The Neumann gap of a dodecomino

· · A · · · · ·
· · B · C D E F
G H I J K · · ·
· · L · · · · ·

With ∂ψ/∂n = 0 on the boundary of these 12 unit squares, the continuum −∇² has λ₁ = 0. Bound λ₂. How good are the upper bounds from its area and moments?

Bounds are rounded outwards (lower ones down, upper ones up). Widths and ratios come from the printed bounds.

Let m be the mean of ψ on a square. Over adjacent pairs, Σ(m − m′)² ≤ ∫|∇ψ|², and the variance within the squares is at most ∫|∇ψ|²/π². Adding the variances between and within them gives 1/λ₂ ≤ 1/a + 1/π², where a is the gap of the squares' graph Laplacian.

The graph is a tree. Join every pair of squares by its path. By Cauchy–Schwarz, 12/a is at most the largest total length of the paths through one link.

link | smaller side | sizes | each side's summed distances to it | total length
JK | CDEFK | 5, 7 | 10, 13 | 5×7 + 7×10 + 5×13 = 170
IJ | ABGHIL | 6, 6 | 7, 15 | 6×6 + 6×7 + 6×15 = 168
CK | CDEF | 4, 8 | 6, 20 | 4×8 + 8×6 + 4×20 = 160
CD | DEF | 3, 9 | 3, 28 | 3×9 + 9×3 + 3×28 = 138
DE | EF | 2, 10 | 1, 37 | 2×10 + 10×1 + 2×37 = 104
BI | AB | 2, 10 | 1, 25 | 2×10 + 10×1 + 2×25 = 80
HI | GH | 2, 10 | 1, 25 | 2×10 + 10×1 + 2×25 = 80
EF | F | 1, 11 | 0, 47 | 11 + 47 = 58
AB | A | 1, 11 | 0, 35 | 11 + 35 = 46
GH | G | 1, 11 | 0, 35 | 11 + 35 = 46
IL | L | 1, 11 | 0, 27 | 11 + 27 = 38

So a ≥ 6/85 and λ₂ ≥ 0.0700. The Laplacian has the diagonal (1, 2, 2, 2, 2, 1, 1, 2, 4, 2, 2, 1). With 0.0947 taken off it, the pivots are 0.905, 0.801, 1.91, 1.38, 1.18, 0.058, 0.905, 0.801, 1.41, 1.19, −1.55, 0.00032. Only K's is negative, so a > 0.0947 and λ₂ ≥ 0.0937. From above, try a bilinear ψ with these corner values:

  ·   · −13 −13   ·   ·   ·   ·   ·
  ·   · −12 −12   9  12  18  22  24
−15 −14 −11  −8   4  10  18  22  24
−15 −14 −11  −7   1   5   ·   ·   ·
  ·   ·  −9 −10   ·   ·   ·   ·   ·

Summed from A to L, ∫|∇ψ|² = (6 + 60 + 204 + 304 + 96 + 24 + 6 + 54 + 76 + 622 + 250 + 40)/6 = 871/3, ∫ψ² = (5628 + 4188 + 2856 + 7720 + 14448 + 19056 + 7572 + 5652 + 3118 + 532 + 1024 + 3094)/36 = 18722/9 and ∫ψ = 0. Without its mean, ψ gives λ₂ ≤ 0.140. On triangles of diameter h, Crouzeix–Raviart elements with Liu's correction, and conforming linear ones, give these lower and upper bounds:

h | edges | lower | upper | width/upper | time
1 | 85 | 0.107 | 0.141 | 24% | 9 ms
1/2 | 314 | 0.115 | 0.129 | 11% | 20 ms
1/4 | 1204 | 0.1193 | 0.1246 | 4.3% | 30 ms
1/8 | 4712 | 0.1208 | 0.1229 | 1.7% | 0.2 s (also bounding λ₃ to λ₆)

From the picture's lower left corner, the centroid is (11/3, 2), the variances of x and y are 73/18 and 2/3, and their covariance is 7/12. So 4x + y, less its mean, gives λ₂ ≤ 0.243, which is 2.0 times the table's 0.1229. The disc of equal area (Szegő–Weinberger) gives 1.8412²π/12 ≤ 0.888, or 7.2 times.